Ground-state bootstrap of a soft mode with two components

On the whole of ℝ², with ħ = 1, H = ½(p_x² + p_y²) + V and
  V = −(x² + y²) − 0.1(x² + y²)² + 0.5(x² + y²)³ + 3(x³ − 3xy²).
Bound the ground energy E₀ on both sides.

Bounds, including derived ones, are rounded outwards (lower ones down, upper ones up). Widths, growth factors and percentages come from the printed numbers, and keep two significant digits.

Expanded, V = 0.5x⁶ + 1.5x⁴y² + 1.5x²y⁴ + 0.5y⁶ − 0.1x⁴ − 0.2x²y² − 0.1y⁴ + 3x³ − 9xy² − x² − y². The ground state is invariant under y → −y. The partial derivatives of V are
  V_x = 3x⁵ + 6x³y² + 3xy⁴ − 0.4x³ − 0.4xy² + 9x² − 9y² − 2x
  V_y = 3x⁴y + 6x²y³ + 3y⁵ − 0.4x²y − 0.4y³ − 18xy − 2y
Stationarity, ⟨[H, O]⟩ = 0, gives
  O = xp_x: ⟨p_x²⟩ = 3⟨x⁶⟩ + 6⟨x⁴y²⟩ + 3⟨x²y⁴⟩ − 0.4⟨x⁴⟩ − 0.4⟨x²y²⟩ + 9⟨x³⟩ − 9⟨xy²⟩ − 2⟨x²⟩
  O = yp_y: ⟨p_y²⟩ = 3⟨x⁴y²⟩ + 6⟨x²y⁴⟩ + 3⟨y⁶⟩ − 0.4⟨x²y²⟩ − 0.4⟨y⁴⟩ − 18⟨xy²⟩ − 2⟨y²⟩
  O = p_x: 3⟨x⁵⟩ + 6⟨x³y²⟩ + 3⟨xy⁴⟩ − 0.4⟨x³⟩ − 0.4⟨xy²⟩ + 9⟨x²⟩ − 9⟨y²⟩ − 2⟨x⟩ = 0
So E₀ = ⟨ε⟩, with ε = 2x⁶ + 6x⁴y² + 6x²y⁴ + 2y⁶ − 0.3x⁴ − 0.6x²y² − 0.3y⁴ + 7.5x³ − 22.5xy² − 2x² − 2y².

Every state has ⟨O†O⟩ ≥ 0, and the ground state also has ⟨O†[H, O]⟩ ≥ 0, as O cannot lower its energy. For O = ∂_x + W, with a polynomial W, these are ⟨P⟩ ≥ 0 and ⟨N⟩ ≥ 0, where
  P = xV_x + W² − W_x, N = ½V_xx − 2WV_x + 0.5|∇W|², and likewise in the other variables.

From below:
  O = ∂_x + 0.1x + 0.9x² − 0.9y² + 0.7x³ + 0.7xy²: P₁ = 3.49x⁶ + 6.98x⁴y² + 3.49x²y⁴ + 1.26x⁵ − 1.26xy⁴ + 0.55x⁴ − 1.88x²y² + 0.81y⁴ + 9.18x³ − 9.18xy² − 4.09x² − 0.7y² − 1.8x − 0.1
  O = ∂_y + 0.1y − 1.8xy + 0.7x²y + 0.7y³: P₂ = 3.49x⁴y² + 6.98x²y⁴ + 3.49y⁶ − 2.52x³y² − 2.52xy⁴ + 2.98x²y² − 0.26y⁴ − 18.36xy² − 0.7x² − 4.09y² + 1.8x − 0.1
  ε − 0.5P₁ − 0.5P₂ = 0.255x⁶ + 0.765x⁴y² + 0.765x²y⁴ + 0.255y⁶ − 0.63x⁵ + 1.26x³y² + 1.89xy⁴ − 0.575x⁴ − 1.15x²y² − 0.575y⁴ + 2.91x³ − 8.73xy² + 0.395x² + 0.395y² + 0.1
This equals −4.2 + Σ vᵀGv, where the positive pivots of G's Gaussian elimination show that it is a sum of squares:
  v = (xy², x³, y², x², x, 1), G = [0.671, 0.047, 0.516, 0.087, −0.75, −1.14; 0.047, 0.255, 0.114, −0.315, −0.75, 0.379; 0.516, 0.114, 0.925, 0.085, −1.075, −1.3975; 0.087, −0.315, 0.085, 0.925, 1.076, −1.4; −0.75, −0.75, −1.075, 1.076, 3.195, 0; −1.14, 0.379, −1.3975, −1.4, 0, 4.3], pivots ≈ 0.67, 0.25, 0.50, 0.48, 0.0098, 0.10
  v = (y³, x²y, xy, y), G = [0.255, 0.047, 0.429, −0.75; 0.047, 0.671, 0.429, −0.75; 0.429, 0.429, 1.68, −2.15; −0.75, −0.75, −2.15, 3.19], pivots ≈ 0.26, 0.66, 0.77, 0.0063
Hence E₀ ≥ −4.2.

From above:
  O = ∂_x + 3.4x: N₃ = −20.4x⁶ − 40.8x⁴y² − 20.4x²y⁴ + 10.22x⁴ + 11.72x²y² + 1.5y⁴ − 61.2x³ + 61.2xy² + 13x² − 0.2y² + 9x + 4.78
  O = ∂_y + 3.4y: N₄ = −20.4x⁴y² − 40.8x²y⁴ − 20.4y⁶ + 1.5x⁴ + 11.72x²y² + 10.22y⁴ + 122.4xy² − 0.2x² + 13y² − 9x + 4.78
  −ε − 0.12N₃ − 0.12N₄ = 0.448x⁶ + 1.344x⁴y² + 1.344x²y⁴ + 0.448y⁶ − 1.1064x⁴ − 2.2128x²y² − 1.1064y⁴ − 0.156x³ + 0.468xy² + 0.464x² + 0.464y² − 1.1472
This equals −1.8 + Σ vᵀGv:
  v = (xy², x³, y², x², x, 1), G = [1.344, 0.672, 0, −0.014, −1.22, 0.287; 0.672, 0.448, 0.014, 0, −0.75, 0.071; 0, 0.014, 0.0536, 0.1136, −0.053, −0.1485; −0.014, 0, 0.1136, 0.3936, −0.149, −0.446; −1.22, −0.75, −0.053, −0.149, 1.356, 0; 0.287, 0.071, −0.1485, −0.446, 0, 0.6528], pivots ≈ 1.3, 0.11, 0.052, 0.15, 0.010, 0.043
  v = (y³, y), G = [0.448, −0.58; −0.58, 0.761], pivots ≈ 0.45, 0.010
Hence E₀ ≤ 1.8.

Give weight 1 to x and y and weight 3 to each momentum. Both conditions, for all O up to a total weight, and stationarity, for products of two such O, form a semidefinite program in the moments. Its least and greatest ⟨H⟩ bound E₀, and its duals are checked exactly. The width between the bounds is relative to the zero-point energy, E₀ − min V ≈ 6.05.

constraints | free moments | lower | upper | width | seconds
⟨V⟩ with position moments only | 15 | −7.2215 | none | — | 0.02
weight 3, without ⟨O†[H, O]⟩ ≥ 0 | 14 | −3.81 | none | — | 0.02
weight 3 (12 operators) | 19 | −3.81 | 1.27 | 0.84 | 0.05
weight 4 (21 operators) | 34 | −1.61 | 0.13 | 0.29 | 0.1
weight 5 (33 operators) | 52 | −1.30 | −0.41 | 0.15 | 0.2
weight 6 (51 operators) | 70 | −1.1781 | −0.90 | 0.046 | 0.8
weight 7 (75 operators) | 97 | −1.17112 | −1.084 | 0.014 | 3
weight 8 (105 operators) | 130 | −1.1706864 | −1.133 | 0.0062 | 11
weight 9 (145 operators) | 161 | −1.17067695 | −1.170628 | 8.1×10⁻⁶ | 38
weight 10 (195 operators) | 205 | −1.17067676 | −1.17067665 | 1.8×10⁻⁸ | 100

Trial states give E₀ ≤ −1.04 (Hartree product) and E₀ ≤ −1.17067671 (44 oscillator states a variable). The bootstrap's upper bound passes the first at weight 7.

With constraints left out at weight 7, each bound's distance from the opposite end of the best interval, [−1.17067676, −1.17067671], grows by the factor in brackets:

restriction | lower | upper
momenta appear in no product | −1.41 (×540) | 0.43 (×18)
no product of two momenta | −1.1739 (×7.3) | −0.90 (×3.1)
no O above weight 3 mixes variables | −1.33 (×360) | −0.18 (×11)
⟨O†O⟩ only without momenta | −1.184 (×30) | −1.02 (×1.7)
⟨O†O⟩ only to weight 6 | −1.1729 (×5.0) | −1.06 (×1.3)

The same constraints bound other means. The further columns are uncertified.

mean of | certified at weight 7 | a loose optimum at weight 3, without ⟨O†[H, O]⟩ ≥ 0 | Hartree product state
x | [−0.8, 0.6] | 0 within 10⁻⁴ | 0.65
x² | [0.56, 1.35] | 1.08 | 0.51
y² | [0.43, 1.22] | 1.08 | 1.31
x²y² | [0.28, 0.63] | 0.60 | 0.67
x⁴ | [0.5, 2.7] | 1.80 | 0.41
p_x² | [2.24, 2.64] | 1.71 | 2.83

The covariance of x² and y² is in [−1.4, 0.4], which leaves its sign open. A Gaussian with variances 0.085 and 0.087, centred at (0.65, 1.1), gives E₀ ≤ −0.850, above the best upper bound by 5.3% of the zero-point energy. The harmonic approximation min V + ½Σω, with min V ≈ −7.221 and ω ≈ 6.44, 7.17, gives −0.416, which is provably too high.